Cutting a C₁₄H₁₂ cation with two hexagons into fragments: lower bounds in the Hubbard model

The neutral parent is C₁₄H₁₂, with the SMILES C=C1C=C2C=CC(=C)C(=C)C2=CC1=C. Its 14 carbons, numbered in that order, have one π orbital each, and the 15 bonds are 1–2–…–8, 9–10, 11–12–13–14, 2–13, 4–11, 7–9 and 9–11. The Hamiltonian is H = −Σ tᵢⱼhᵢⱼ + U Σ nᵢ↑nᵢ↓, where hᵢⱼ = Σσ (c†ᵢσ cⱼσ + h.c.) hops along a bond. The hopping tᵢⱼ is 1.1 on 1–2, 3–4, 5–6, 7–8, 9–10, 11–12 and 13–14, and 0.9 on the other bonds, with U = 4.

We bound E₀, the lowest energy of this finite lattice model with 13 π electrons, using interacting pieces of at most six atoms.

Bounds are rounded outwards (lower ones down, upper ones up), unless marked “about”. Gaps and percentages come from the printed numbers.

From above, the best determinant found gives −7.741 and a matrix-product state of bond dimension 200 gives E₀ ≤ −9.726, with a hopping energy of −14.6. For a lower bound, put xᵢ = nᵢ − 1 and qᵢ = xᵢ²/2. Since Σxᵢ = −1, the on-site terms equal 4Σqᵢ − 2, and any multiple μ(Σxᵢ + 1) can be subtracted. If H is cut into pieces, E₀ is at least the sum of their lowest eigenvalues, each taken over all electron numbers N and spins S (Anderson's bound).

Start with the hexagons with linking pieces. A linking piece is a bond that those rings miss, with its neighbours if that makes at most six. Each term is shared equally among those of the six pieces that contain it. Here μ = −1.2, which leaves a constant of −0.8. Like pieces share a row.

piece | how many | N, S | energy ≥
−1.1h₁₂ − 0.45h₂₃ − 0.3h₂,₁₃ + 4q₁ + (4/3)(q₂ + q₁₃) + 2q₃ + 1.2x₁ + 0.4(x₂ + x₁₃) + 0.6x₃ | 3 | 4, 1 | −1.432
−0.45(h₂₃ + h₄,₁₁ + h₁₂,₁₃) − 0.3h₂,₁₃ − 1.1(h₃₄ + h₁₁,₁₂) + (4/3)(q₂ + q₁₁ + q₁₃) + 2(q₃ + q₄ + q₁₂) + 0.4(x₂ + x₁₁ + x₁₃) + 0.6(x₃ + x₄ + x₁₂) | 1 | 6, 0 | −3.512
−0.9h₄₅ − 0.45(h₄,₁₁ + h₆₇ + h₉,₁₁) − 1.1h₅₆ − 0.3h₇₉ + 2(q₄ + q₆) + 4q₅ + (4/3)(q₇ + q₉ + q₁₁) + 0.6(x₄ + x₆) + 1.2x₅ + 0.4(x₇ + x₉ + x₁₁) | 1 | 6, 0 | −2.636
−0.3h₇₉ − 1.1h₉,₁₀ − 0.45h₉,₁₁ + (4/3)(q₇ + q₉ + q₁₁) + 4q₁₀ + 0.4(x₇ + x₉ + x₁₁) + 1.2x₁₀ | 1 | 4, 1 | −1.452

So E₀ ≥ −0.8 − 3×1.432 − 3.512 − 2.636 − 1.452 = −12.696. The pieces' ground states disagree: ⟨h₂,₁₃⟩ is 0.37 in {1, 2, 3, 13} but 1.32 in {2, 3, 4, 11, 12, 13} (the trial state has 0.60), and ⟨q₁₂⟩ is 0.024 in {2, 12, 13, 14} but 0.173 in {2, 3, 4, 11, 12, 13} (the trial state has 0.131). Moving a little of a term to the piece where it contributes the higher energy raises the sum.

The next table tunes the shares, then adds a free-electron piece that spans the whole graph (its minimum is −Σ|one-electron levels|), and then lets overlapping pieces trade terms Sᵢ·Sⱼ, xᵢxⱼ and longer hops that cancel in the sum. Each entry has its own tuned μ. A piece that lies inside a larger one is dropped.

pieces | how many | atoms in each | equal | tuned | free piece | trades | gap/hopping energy | seconds
bonds | 15 | 2 | −19.38 | −19.20 | −14.61 | −14.61 | 33% | 2.5
stars (an atom and its neighbours) | 10 | 3–4 | −12.42 | −11.12 | −11.12 | −11.09 | 9.3% | 4.6
connected triples | 22 | 3 | −14.16 | −13.02 | −12.71 | −12.57 | 19% | 8.2
hexagons with linking pieces | 6 | 4–6 | −12.67 | −11.19 | −11.19 | −11.06 | 9.1% | 12
connected sets of four | 35 | 4 | −13.79 | −11.02 | −11.02 | −10.84 | 7.6% | 48
bonds with all their neighbours | 11 | 4–6 | −11.96 | −10.63 | −10.63 | −10.40 | 4.6% | 32

For the bonds with all their neighbours, the three steps remove 60%, 0% and 10% of the equal shares' gap. The connected sets of four end above the hexagons with linking pieces, although the latter have up to six atoms. Without the free piece, the tuned bonds do worse than simply dropping U, which gives about −17.88.

Here is a whole certificate on the stars, with the shares from the column “tuned” rounded. Here μ = −0.9, which leaves a constant of −1.1. A piece's slack is its mean in the trial state less its bound.

piece | copies | N, S | energy ≥ | slack
−1.1h₁₂ − 0.8h₂₃ − 0.5h₂,₁₃ + 4q₁ + 3.9q₂ + 0.9q₃ + 0.9(x₁ + x₂) + 0.3x₃ | 1 | 3, 1/2 | −1.592 | 0.192
−0.1h₂₃ − 0.2h₃₄ + 0.1(q₂ + q₄) + 1.2q₃ + 0.1x₃ | 1 | 3, 1/2 | −0.222 | 0.092
−0.4h₂,₁₃ − 0.7h₁₂,₁₃ − 1.1h₁₃,₁₄ + 0.8q₁₂ + 3.9q₁₃ + 4q₁₄ + 0.3x₁₂ + 0.9(x₁₃ + x₁₄) | 1 | 3, 1/2 | −1.421 | 0.149
−0.9h₃₄ − 0.6h₄₅ − 0.5h₄,₁₁ + 1.9q₃ + 3.8q₄ + 0.3q₅ + 0.1q₁₁ + 0.5x₃ + 0.9x₄ + 0.1x₅ | 1 | 4, 1 | −1.389 | 0.273
−0.3h₄₅ − 0.6h₅₆ + 0.1q₄ + 2.7q₅ + 1.1q₆ + 0.5x₅ + 0.3x₆ | 1 | 3, 1/2 | −0.691 | 0.103
−0.4(h₄,₁₁ + h₉,₁₁) − 0.9h₁₁,₁₂ + 3.7q₁₁ + 1.8q₁₂ + 0.8x₁₁ + 0.4x₁₂ | 1 | tie, 2 to 4 electrons | −1.196 | 0.230
−0.5h₅₆ − 0.3h₆₇ + q₅ + 2.6q₆ + 0.2q₇ + 0.3x₅ + 0.5x₆ | 1 | 3, 1/2 | −0.565 | 0.115
−0.6h₆₇ − 1.1h₇₈ − 0.4h₇₉ + 0.3q₆ + 3.8q₇ + 4q₈ + 0.1x₆ + 0.9(x₇ + x₈) | 1 | 3, 1/2 | −1.382 | 0.127
−0.5(h₇₉ + h₉,₁₁) − 1.1h₉,₁₀ + 4(q₉ + q₁₀) + 0.9(x₉ + x₁₀) | 1 | tie, 3 to 5 electrons | −1.371 | 0.116
−0.2(h₁₁,₁₂ + h₁₂,₁₃) + 0.2q₁₁ + 1.4q₁₂ + 0.1q₁₃ + 0.1x₁₁ + 0.2x₁₂ | 1 | 2, 0 | −0.295 | 0.102

So E₀ ≥ −1.1 − 1.592 − 0.222 − 1.421 − 1.389 − 0.691 − 1.196 − 0.565 − 1.382 − 1.371 − 0.295 = −11.224. The slacks add up to 1.499, which is this certificate's gap up to rounding, and 18% of that lies in the piece on {3, 4, 5, 11}. The best entry in the table of all the cuts gives −10.40 ≤ E₀ ≤ −9.726.